Anticommuting sets for a multi-spin Ising model in a transverse field on an infinite decorated chain of four sites per cell

Each site has a spin ½ with Pauli matrices X, Y, Z, and a string is a product of these. H is the sum of h over all shifts of the site numbers by multiples of 4. Enclose the ground-state energy per cell, e₀, for
  (a) h = Z₂Z₃Z₄Z₈ + 2Z₄Z₆Z₇Z₈ + 2Z₄Z₇Z₈Z₁₂ − X₁ − X₂ − 2X₃ − 2X₄
  (b) h = −Z₂Z₃Z₄Z₈ − Z₄Z₆Z₇Z₈ − 4Z₄Z₇Z₈Z₁₂ − 2X₁ − 2X₂ − X₃ − 2X₄
  (c) h = −2Z₂Z₃Z₄Z₈ − 3Z₄Z₆Z₇Z₈ − 2Z₄Z₇Z₈Z₁₂ − 5X₁ − 3X₂ − 5X₃ − X₄

Bounds are rounded outwards (lower ones down, upper ones up). Percentages come from the rounded numbers as printed.

(a) Giving each term its own lowest eigenvalue, e₀ ≥ −11. After averaging the state over shifts, a string and its shifts have the same mean. These terms anticommute:
  Z₂Z₃Z₄Z₈ with X₂, X₃, X₄, X₈
  Z₄Z₆Z₇Z₈ with X₄, X₆, X₇, X₈
  Z₄Z₇Z₈Z₁₂ with X₄, X₇, X₈, X₁₂
A sum Σ aP of mutually anticommuting strings squares to Σ a², so it is at least −√(Σ a²). Splitting the terms into such groups,
  −X₂ + Z₂Z₃Z₄Z₈ ≥ −√(1 + 1) = −√2
  −2X₄ + 2Z₄Z₆Z₇Z₈ ≥ −√(4 + 4) = −2√2
  −2X₇ + 2Z₄Z₇Z₈Z₁₂ ≥ −√(4 + 4) = −2√2
  −X₁ ≥ −1
and e₀ ≥ −1 − 5√2 ≥ −8.0711.

For an upper bound, take these blocks side by side (unnormalized, with Z = 1 on ↑), repeated every four sites:
  |↑⟩ + |↓⟩ on site 1, with ⟨X₁⟩ = 1
  5|↑⟩ + |↓⟩ on site 2, with ⟨X₂⟩ = 5/13, ⟨Z₂⟩ = 12/13
  |↑⟩ + 5|↓⟩ on site 3, with ⟨X₃⟩ = 5/13, ⟨Z₃⟩ = −12/13
  7|↑⟩ + |↓⟩ on site 4, with ⟨X₄⟩ = 7/25, ⟨Z₄⟩ = 24/25
A term's mean is the product of its parts' means in the blocks. This gives ⟨h⟩ = (12/13)·(−12/13)·(24/25)·(24/25) + 2·(24/25)·(12/13)·(−12/13)·(24/25) + 2·(24/25)·(−12/13)·(24/25)·(24/25) − 1 − 5/13 − 2·(5/13) − 2·(7/25) ≤ −6.7030.

Hence −8.0711 ≤ e₀ ≤ −6.7030, a gap of 20% of the trial energy's depth below the spectrum's mean (at 0). A ring of 12 sites gives −6.906 (uncertified).

(b) Term by term, e₀ ≥ −13. Grouping the terms,
  −2X₂ − Z₂Z₃Z₄Z₈ ≥ −√(4 + 1) = −√5
  −2X₄ − 4Z₄Z₇Z₈Z₁₂ ≥ −√(4 + 16) = −2√5
  −X₇ − Z₄Z₆Z₇Z₈ ≥ −√(1 + 1) = −√2
  −2X₁ ≥ −2
and e₀ ≥ −2 − √2 − 3√5 ≥ −10.1225.

Putting a = ⟨P⟩ gives Σ⟨P⟩² ≤ 1 on any such set. These inequalities can be added with weights, even where the sets overlap. The weighted sets
  4 × {X₁}
  3 × {Z₂Z₃Z₄Z₈, X₂}
  3 × {Z₄Z₆Z₇Z₈, X₆}
  7 × {Z₄Z₇Z₈Z₁₂, X₄}
  4 × {Z₄Z₇Z₈Z₁₂, X₇}
add up to 3⟨Z₂Z₃Z₄Z₈⟩² + 3⟨Z₄Z₆Z₇Z₈⟩² + 11⟨Z₄Z₇Z₈Z₁₂⟩² + 4⟨X₁⟩² + 6⟨X₂⟩² + 4⟨X₃⟩² + 7⟨X₄⟩² ≤ 21. By Cauchy–Schwarz, with each squared coupling divided by its coefficient in that sum,
  ⟨h⟩² ≤ 21·(1/3 + 1/3 + 16/11 + 4/4 + 4/6 + 1/4 + 4/7) = 4259/44,
so e₀ ≥ −9.8385.

For an upper bound, take these blocks side by side, repeated every four sites:
  |↑⟩ + |↓⟩ on site 1, with ⟨X₁⟩ = 1
  2|↑⟩ + 5|↓⟩ on site 2, with ⟨X₂⟩ = 20/29, ⟨Z₂⟩ = −21/29
  |↓↑⟩ + 7|↓↓⟩ on sites 4 and 7, with ⟨X₄⟩ = 0, ⟨Z₄⟩ = −1, ⟨X₇⟩ = 7/25, ⟨Z₇⟩ = −24/25, ⟨Z₄Z₇⟩ = 24/25
This gives ⟨h⟩ = −(−21/29)·(−24/25)·(−1)·(−1) − (24/25)·(−21/29)·(−1) − 4·(24/25)·(−1)·(−1) − 2 − 2·(20/29) − 7/25 = −1289/145 ≤ −8.8896.

Hence −9.8385 ≤ e₀ ≤ −8.8896, a gap of 11% of the trial energy's depth below the spectrum's mean (at 0). A ring of 12 sites gives −9.117.

(c) Term by term, e₀ ≥ −21. Grouping the terms,
  −3X₂ − 2Z₂Z₃Z₄Z₈ ≥ −√(9 + 4) = −√13
  −X₄ − 2Z₄Z₇Z₈Z₁₂ ≥ −√(1 + 4) = −√5
  −5X₇ − 3Z₄Z₆Z₇Z₈ ≥ −√(25 + 9) = −√34
  −5X₁ ≥ −5
and e₀ ≥ −5 − √5 − √13 − √34 ≥ −16.6726.

The weighted sets
  8 × {X₁}
  5 × {Z₂Z₃Z₄Z₈, X₂}
  2 × {Z₄Z₆Z₇Z₈, X₄}
  1 × {Z₄Z₆Z₇Z₈, X₆}
  5 × {Z₄Z₆Z₇Z₈, X₇}
  5 × {Z₄Z₇Z₈Z₁₂, X₇}
add up to 5⟨Z₂Z₃Z₄Z₈⟩² + 8⟨Z₄Z₆Z₇Z₈⟩² + 5⟨Z₄Z₇Z₈Z₁₂⟩² + 8⟨X₁⟩² + 6⟨X₂⟩² + 10⟨X₃⟩² + 2⟨X₄⟩² ≤ 26. By Cauchy–Schwarz,
  ⟨h⟩² ≤ 26·(4/5 + 9/8 + 4/5 + 25/8 + 9/6 + 25/10 + 1/2) = 2691/10,
so e₀ ≥ −16.4043.

For an upper bound, take these blocks side by side, repeated every four sites:
  |↑⟩ + |↓⟩ on site 1, with ⟨X₁⟩ = 1
  2|↓↑↑⟩ + 2|↓↑↓⟩ + 2|↓↓↑⟩ + 5|↓↓↓⟩ on sites 4, 6 and 7, with ⟨X₄⟩ = 0, ⟨Z₄⟩ = −1, ⟨X₆⟩ = ⟨X₇⟩ = 28/37, ⟨Z₄Z₇⟩ = ⟨Z₆Z₇⟩ = 21/37, ⟨Z₄Z₆Z₇⟩ = −21/37
This gives ⟨h⟩ = −2·(21/37)·(−1)·(−1) − 3·(−21/37)·(−1) − 2·(21/37)·(−1)·(−1) − 5 − 3·(28/37) − 5·(28/37) = −556/37 ≤ −15.0270.

Hence −16.4043 ≤ e₀ ≤ −15.0270, a gap of 9.2% of the trial energy's depth below the spectrum's mean (at 0). A ring of 12 sites gives −15.228.